The one-dimensional soft-Coulomb model of [He–H–H–H]²⁺

Three electrons on a continuous line repel by w(r) = 1/√(r² + 1), in atomic units. Fixed nuclei of charges 2, 1, 1 and 1 at x = −2.25, −0.75, 0.75 and 2.25 attract each with v(x) = −2/√((x + 2.25)² + 1) − 1/√((x + 0.75)² + 1) − 1/√((x − 0.75)² + 1) − 1/√((x − 2.25)² + 1). E is the lowest doublet, and E′ the second doublet. Nuclear repulsion is not included.

Bounds, including those on v and orbital energies, are rounded outwards (lower ones down, upper ones up). Gaps come from the printed numbers.

Cutting the line at ±10 with Neumann conditions can only lower E, and v ≥ −0.538 outside. With one, two or three electrons out there, their repulsion dropped and the rest bounded as below, the energy is at least −4.999 − 0.538 = −5.537, −2.820 − 2 × 0.538 = −3.896 or −3 × 0.538 = −1.614. So a lower bound for |x| < 10 holds on the whole line, up to −5.537.

At the nuclei, v(−2.25) = −2 − 1/√3.25 − 1/√10 − 1/√21.25 = −3.088, v(−0.75) = −2/√3.25 − 1 − 1/√3.25 − 1/√10 = −2.980, v(0.75) = −2/√10 − 1/√3.25 − 1 − 1/√3.25 = −2.742 and v(2.25) = −2/√21.25 − 1/√10 − 1/√3.25 − 1 = −2.305. Inside the cuts, orbitals 1 to 4 have energies of at least −2.820, −2.379, −1.916, −1.469. Dropping w gives E ≥ −2 × 2.820 − 2.379 = −8.019.

A preliminary trial state gives E ≤ −6.48. Bazley's inequality w ≥ P[P(w + c)⁻¹P]⁻¹P − c holds for any projection P and shift c > 0. If P keeps the orbital products with energy under the cutoff −6.48 + 3c, all others stay at or above −6.48, and a finite matrix gives the bound. Projected singly, the pairs in the orbitals (1,1,2), even or odd under exchange, would trade means for harmonic means:
pair | number | ⟨w⟩ | 1/⟨1/(w + 0.2)⟩ − 0.2
(1,1) even | 1 | 0.698 | 0.636
(1,2) odd | 1.5 | 0.542 − 0.121 ≈ 0.421 | 0.388
(1,2) even | 0.5 | 0.542 + 0.121 ≈ 0.663 | 0.587
First order is about −8.019 + 0.698 + 1.5 × 0.421 + 0.5 × 0.663 ≈ −6.358. The cutoff −5.88 keeps 24 doublets and gives −6.494. The best trial state's main configurations in the first eight orbitals have these uncertified weights.
orbitals | energy | in that matrix's lowest state | in the best trial state
(1,1,2) | −2 × 2.820 − 2.379 = −8.019 | 0.8405 | 0.8343
(1,1,3) | −2 × 2.820 − 1.916 = −7.556 | 0.0760 | 0.0760
(1,2,3) | −2.820 − 2.379 − 1.916 = −7.115 | 0.0463 | 0.0482
(1,1,4) | −2 × 2.820 − 1.469 = −7.109 | 0.0289 | 0.0307
(1,2,4) | −2.820 − 2.379 − 1.469 = −6.668 | 0.0023 | 0.0028
(2,2,3) | −2 × 2.379 − 1.916 = −6.674 | 0.0015 | 0.0020
(2,3,3) | −2.379 − 2 × 1.916 = −6.211 | 0.0013 | 0.0015
all others | – | 0.0032 | 0.0045

Rayleigh–Ritz with walls at ±10 gives upper bounds, and gaps are relative to w's effect, 1.53.
c | cutoff | Neumann states | lower | upper | gap | time
0.2 | −5.88 | 24 | −6.494 | −6.480 | 0.92% | 30 ms
0.5 | −4.98 | 71 | −6.4874 | −6.4833 | 0.27% | 40 ms
1 | −3.48 | 261 | −6.48527 | −6.48431 | 0.063% | 70 ms
2 | −0.48 | 1168 | −6.48469 | −6.48454 | 0.0098% | 0.69 s
So −6.48469 ≤ E ≤ −6.48454. Removing electrons in turn (the least spin is lowest, by Lieb–Mattis) leaves [He–H–H–H]³⁺ in [−4.99888, −4.99887], costing 1.48566 to 1.48582, then [He–H–H–H]⁴⁺ in [−2.81947, −2.81946], costing 2.17940 to 2.17942.

The same method encloses the other state.
state | bound without w (inside the cuts) | main orbitals and weight | lower | upper | minus E
second doublet | −7.578 | (1,2,2), 71% | −6.17984 | −6.17968 | [0.30470, 0.30501]

Moving the four nuclei gives:
spacings | nuclear repulsion | that plus E | E′ − E
0.5, 0.5, 0.5 | 4w(0.5) + 3w(1) + 2w(1.5) = 6.8084 | [−1.46555, −1.46515] | [0.57345, 0.57470]
1, 1, 1 | 4w(1) + 3w(2) + 2w(3) = 4.8025 | [−2.51555, −2.51501] | [0.46219, 0.46337]
1.5, 1.5, 1.5 | 4w(1.5) + 3w(3) + 2w(4.5) = 3.601345 | [−2.88335, −2.88319] | [0.30470, 0.30501]
2, 2, 2 | 4w(2) + 3w(4) + 2w(6) = 2.8453 | [−2.99648, −2.99578] | [0.22316, 0.22445]
3, 3, 3 | 4w(3) + 3w(6) + 2w(9) = 1.9790 | [−2.9872, −2.9859] | [0.13700, 0.13887]
So along this path the total has a local minimum between (1.5, 1.5, 1.5) and (3, 3, 3).